Order of two Bloch levels at M in a tetragonal lattice with space group P4₂/m

A particle in the infinite continuum has H = −∇² + V, with

V = 0.5 C₁ − 0.5 C₂ + C₃
C₁ = cos x + cos y
C₂ = cos x cos z − cos y cos z
C₃ = sin x sin y cos z

The coordinates are the phases bᵢ·r of the cell's reciprocal basis, so ∇² = ∂x² + ∂y² + 1.5∂z², with energies in units of ħ²b₁²/2m. Reciprocal vectors G = (h, j, l) have integer entries, and |G|² = h² + j² + 1.5l².

At Bloch vector k = (1/2, 1/2, 0), sector A is even under (x, y, z) → (−x, −y, −z), and odd under (−y, x, −z + π). Sector B is even under (−x, −y, −z) and (−y, x, −z + π). Bound their lowest levels, E_A and E_B, and Δ = E_B − E_A.

Bounds are rounded outwards (lower ones down, upper ones up), and each term in a sum's upper bound is rounded up. Percentages and bounds on Δ come from the printed numbers.

Term by term V ≥ −(0.5×2 + 0.5×2 + 1×1) = −3, and subdividing the cell proves V ≥ v = −1.42.

Sector A has symmetrized waves of kinetic energy 0.5, 2, 2.5, …, of which seven are needed.

function | kinetic energy t | mean square
f₁ = sin(x/2) sin(y/2) | 0.5 | 1/4
f₂ = cos(x/2) cos(y/2) cos z | 2 | 1/8
f₃ = cos(3x/2 + y/2) − cos(x/2 − 3y/2) | 2.5 | 1
f₄ = cos(3x/2 − y/2) − cos(x/2 + 3y/2) | 2.5 | 1
f₅ = cos(3x/2 + y/2) cos z + cos(x/2 − 3y/2) cos z | 4 | 1/2
f₆ = cos(3x/2 − y/2) cos z + cos(x/2 + 3y/2) cos z | 4 | 1/2
f₇ = cos(3x/2) cos(3y/2) cos z | 6 | 1/8

C₁f₁ = −f₁ − (1/4) f₃ + (1/4) f₄
C₂f₁ = −(1/4) f₅ + (1/4) f₆
C₃f₁ = (1/4) f₂ − (1/8) f₅ − (1/8) f₆ + (1/4) f₇
Vf₁ = −0.5 f₁ + 0.25 f₂ − 0.125 f₃ + 0.125 f₄ − 0.25 f₆ + 0.25 f₇

So f₁ has energy θ = 0.5 − 0.5 = 0, and squared couplings (after normalization) w₂ = 0.25²/2 = 0.03125, w₃ = 0.125²×4 = 0.0625, w₄ = 0.125²×4 = 0.0625, w₆ = 0.25²×2 = 0.125 and w₇ = 0.25²/2 = 0.03125. W = V − v is nonnegative with mean 0.92 in f₁, so Cauchy–Schwarz gives W ≥ |Wf₁⟩⟨Wf₁|/⟨f₁, Wf₁⟩ (Aronszajn). This rank-one term lifts the lowest level of −∇² + v from −0.92 to at least E, for any E between that and the next level, 0.58, at which Σ w/(t + v − E) ≤ 0.92²/(E + 0.92) − 0.92. At E = −0.17 the left side is 0.03125/0.75 + 0.125/1.25 + 0.125/2.75 + 0.03125/4.75 ≤ 0.042 + 0.100 + 0.046 + 0.007 = 0.195 and the right is at least 0.208, so E_A ≥ −0.17. V averages 0 in f₆, so f₁ + u f₆ has energy (−u + 8 u²)/(1 + 2 u²), and u = 0.062 gives E_A ≤ −0.03.

Sector B starts at t = 0.5, 2, 2.5, …, of which seven are needed.

function | t | mean square
g₁ = cos(x/2) cos(y/2) | 0.5 | 1/4
g₂ = sin(x/2) sin(y/2) cos z | 2 | 1/8
g₃ = cos(3x/2 + y/2) + cos(x/2 − 3y/2) | 2.5 | 1
g₄ = cos(3x/2 − y/2) + cos(x/2 + 3y/2) | 2.5 | 1
g₅ = cos(3x/2 + y/2) cos z − cos(x/2 − 3y/2) cos z | 4 | 1/2
g₆ = cos(3x/2 − y/2) cos z − cos(x/2 + 3y/2) cos z | 4 | 1/2
g₇ = sin(3x/2) sin(3y/2) cos z | 6 | 1/8

C₁g₁ = g₁ + (1/4) g₃ + (1/4) g₄
C₂g₁ = (1/4) g₅ + (1/4) g₆
C₃g₁ = (1/4) g₂ − (1/8) g₅ + (1/8) g₆ + (1/4) g₇
Vg₁ = 0.5 g₁ + 0.25 g₂ + 0.125 g₃ + 0.125 g₄ − 0.25 g₅ + 0.25 g₇

Here θ = 0.5 + 0.5 = 1, and w₂ = 0.25²/2 = 0.03125, w₃ = 0.125²×4 = 0.0625, w₄ = 0.125²×4 = 0.0625, w₅ = 0.25²×2 = 0.125 and w₇ = 0.25²/2 = 0.03125. Now W has mean 1.92, and E = 0.5 lies between −0.92 and 0.58. The sum is 0.03125/0.08 + 0.125/0.58 + 0.125/2.08 + 0.03125/4.08 ≤ 0.391 + 0.216 + 0.061 + 0.008 = 0.676, against 1.92²/1.42 − 1.92 ≥ 0.676, so E_B ≥ 0.5. V averages 0 in g₅, so g₁ + u g₅ has energy (1 − u + 8 u²)/(1 + 2 u²), and u = 0.082 gives E_B ≤ 0.96.

So far 0.53 ≤ Δ ≤ 1.13, which already puts A lower. Now let P project on a sector's n functions of least kinetic energy, listed above or not. Ritz's upper bound ignores the rest. Schur's lower bound keeps the couplings to them, but lowers V to −1.42 among them. Aronszajn's lowers W = V + 1.42 ≥ 0 to WP(PWP)⁻¹PW, and also bounds the second level, which Temple's inequality needs.

sector | n | Ritz (upper) | Schur | Aronszajn | Temple | (upper − best lower)/splitting | time
A | 1 | 0.00 | −0.20 | −0.17 | −0.51 | 19% | 5 ms
A | 4 | −0.061 | −0.111 | −0.107 | −0.138 | 5.1% | 5 ms
A | 11 | −0.09542 | −0.09626 | −0.09623 | −0.09842 | 0.090% | 9 ms
A | 25 | −0.096097 | −0.096116 | −0.096116 | −0.096221 | 0.0021% | 7 ms
A | 57 | −0.09611426 | −0.09611430 | −0.09611430 | −0.09611454 | 4.4×10⁻⁶% | 11 ms
B | 1 | 1.00 | 0.46 | 0.50 | no bound | 55% | 4 ms
B | 4 | 0.848 | 0.771 | 0.779 | 0.533 | 7.7% | 4 ms
B | 11 | 0.8084 | 0.8046 | 0.8047 | 0.7692 | 0.41% | 5 ms
B | 25 | 0.805250 | 0.805210 | 0.805210 | 0.804410 | 0.0044% | 7 ms
B | 57 | 0.80521416 | 0.80521410 | 0.80521410 | 0.80521227 | 6.7×10⁻⁶% | 11 ms

Hence 0.90132836 ≤ Δ ≤ 0.90132846, and A is lower. Among all the levels at this k (uncertified), E_A is band 1 and E_B is band 4.

First-order perturbation theory gives Δ = 1. Second order gives 0 − 0.03125/1.5 − 0.125/2 − 0.125/3.5 − 0.03125/5.5 ≈ −0.1247 for A, which is provably too low, by about 3.2% of |Δ|. For B it gives 1 − 0.03125/1.5 − 0.125/2 − 0.125/3.5 − 0.03125/5.5 ≈ 0.8753, which is provably too high, by about 7.8% of |Δ|.

Against E_B ≈ 0.805214, at n = 11 the Ritz value, 0.808312, is 0.003098 too high and the Schur bound, 0.804613, is 0.000601 too low. The omitted part of the state has mean kinetic energy 8.5 and mean potential −0.3 (uncertified), where the bound assumes −1.42. Giving every omitted function the least of their kinetic energies, 8, makes the Schur bound 0.804237, which multiplies its error by 1.6. Using the floor −3 instead makes the Schur bound 0.803328, which multiplies its error by 3.1.